Bosons with attraction between neighbours on the checkerboard lattice at filling 1/2

Each site of the infinite checkerboard lattice (a square lattice with both diagonals in every second square) holds any number of bosons, n = b†b. A site has 4 square bonds and 2 diagonal bonds.
H = −Σ_square K_ij − Σ_diagonal K_ij − ¼ Σ_square n_i n_j − ¼ Σ_diagonal n_i n_j + Σ u_i, with K_ij = b_i†b_j + h.c. and u = 3n(n − 1).
Bound e, the lowest energy per site at mean density ⟨n⟩ = 1/2.

Bounds and percentage ranges are rounded outwards (lower ends down, upper ends up). Gaps and other percentages come from the printed numbers.

Anderson's bound writes H as a sum of overlapping cluster Hamiltonians h, each at least its lowest level. A chemical potential handles the density: replacing u by v = u + 4.4n shifts e by 2.2. Each h conserves N = Σ n, so small N can be diagonalized (levels at or near the minimum are rounded down, to certified floors). For the tail of large N, h is bounded by a sum of one-site floors, since ±K_ij ≤ n_i + n_j, and 2n_i n_j ≤ n_i² + n_j².
A square bond has h = −K₁₂ − ¼n₁n₂ + (1/6)(v₁ + v₂). On |1, 1⟩, |2, 0⟩ (symmetrized) it is [73/60, −2; −2, 37/15]. For N = 0…3 the lowest levels are 0, −0.2667, −0.254, 0.111. For whole n the floor is 0.375n² − (23/30)n ≥ 0.6n − 37/30 on each end, so h ≥ 0.6N − 37/15, which is at least −0.0667 from N = 4 on.
A diagonal bond has the same h as a square bond.
So e ≥ −2.2 + 2 × (−0.2667) − 0.2667 ≥ −3.001.

For the star of bonds around a site, let h be 0.53u + 2.37n at the centre, plus the mean of 0.31u + 1.58n − 2K − 0.5n n_centre over its 4 square neighbours, plus the mean of 0.16u + 0.79n − K − 0.25n n_centre over its 2 diagonal neighbours. For N = 0…7 the lowest levels are 0, −0.191, −0.312, −0.3709, −0.3711, −0.313, −0.195, −0.016, and none is below 0.225 from there to N = 14. For whole n the floor is 1.215n² − 2.22n ≥ 0.6n − 1.605 on the centre, 0.17n² − 0.3375n ≥ 0.6n − 1.2825 on each of 4 tips and 0.1775n² − 0.345n ≥ 0.6n − 1.2375 on each of 2 tips, so h ≥ 0.6N − 9.21, which is at least −0.21 from N = 15 on. The stars add up to H with u replaced by u + 4.74n, so e ≥ −2.37 − 0.3711 ≥ −2.742.

Trial states bound e from above. The best Gutzwiller product of one-site states that was found has probabilities P(0), P(1), … ≈ 0.561, 0.381, 0.055, 0.003, <0.001, … with |⟨b⟩| = 0.69. From its unrounded amplitudes, on-site energy 0.3824, neighbours' interaction −0.1875 and hopping −2.853 give e ≤ −2.658. Products of clusters of 2 sites, holding 1/4 of the square bonds, give −2.659. Those of 3 sites, holding 1/3 of the square bonds and 1/3 of the diagonal bonds, give −2.661. Those of 4 sites, holding 1/2 of the square bonds and 1/2 of the diagonal bonds, give −2.664.

In the table, a cluster's bonds first have equal weights within a class, each with its share of its ends. Then each u, n, K_ij and n_i n_j gets its own weight. The chemical potential is optimized for every entry. Sectors up to the listed N (lower for a row's smaller clusters) are certified one by one, on symmetric states, which hold the lowest level by Perron–Frobenius. A star's rim is the bonds among its tips. A 4-clique is four mutually bonded sites. An asterisk means that the tail's floor is reached, so a higher N could do better. Gaps from the reweighted bounds to −2.664 are relative to T = 2.85, the size of the hopping energy in the cluster product.
clusters | sites | N ≤ | states in the largest sector | e ≥ (equal) | e ≥ (reweighted) | gap | seconds
bonds | 2, 2 | 24 | 13 | −3.001 | −3.001 | 12% | 0.1
triangles | 3 | 7 | 20 | −2.832 | −2.832 | 5.9% | 0.05
4-rings + diagonal bonds | 4, 2 | 17 | 165 | −2.882 | −2.841* | 6.2% | 0.4
4-cliques | 4 | 8 | 29 | −2.820 | −2.820 | 5.5% | 0.03
stars | 7 | 14 | 2235 | −2.742 | −2.741 | 2.7% | 0.6
stars with their rims | 7 | 14 | 6668 | −2.749 | −2.742 | 2.7% | 2

For the stars, leaving the weights of n or of u unoptimized gives −2.741 or −2.742. With all weights free, also making equivalent sites agree on every P(n) up to n = 4 adds nothing visible. At the reweighted optimum (−2.741) the 7-site cluster has N = 3 and 4 with weights 0.50 and 0.50, and P(n) ≈ 0.548, 0.406, 0.045, 0.001, <0.001, … on a site of degree 6, against 0.559, 0.385, 0.054, 0.002, <0.001, … in the cluster product. Thus −2.741 ≤ e ≤ −2.664, and the Gutzwiller bound is too high by 0.21% to 3.0% of T.

With the hopping scaled by s, using reweighted stars:
s | e ≥ | Gutzwiller e ≤ | its largest |⟨b⟩|
1/4 | −0.688 | −0.658 | 0.61
1/2 | −1.333 | −1.274 | 0.66
3/4 | −2.026 | −1.953 | 0.68
5/4 | −3.468 | −3.376 | 0.69
3/2 | −4.200 | −4.103 | 0.70
2 | −5.677 | −5.571 | 0.70
As e is concave in s, the true hopping energy at s = 1 is at least (−5.677 + 2.664)/1 = −3.013 and at most (−2.664 + 1.333)/0.5 = −2.662.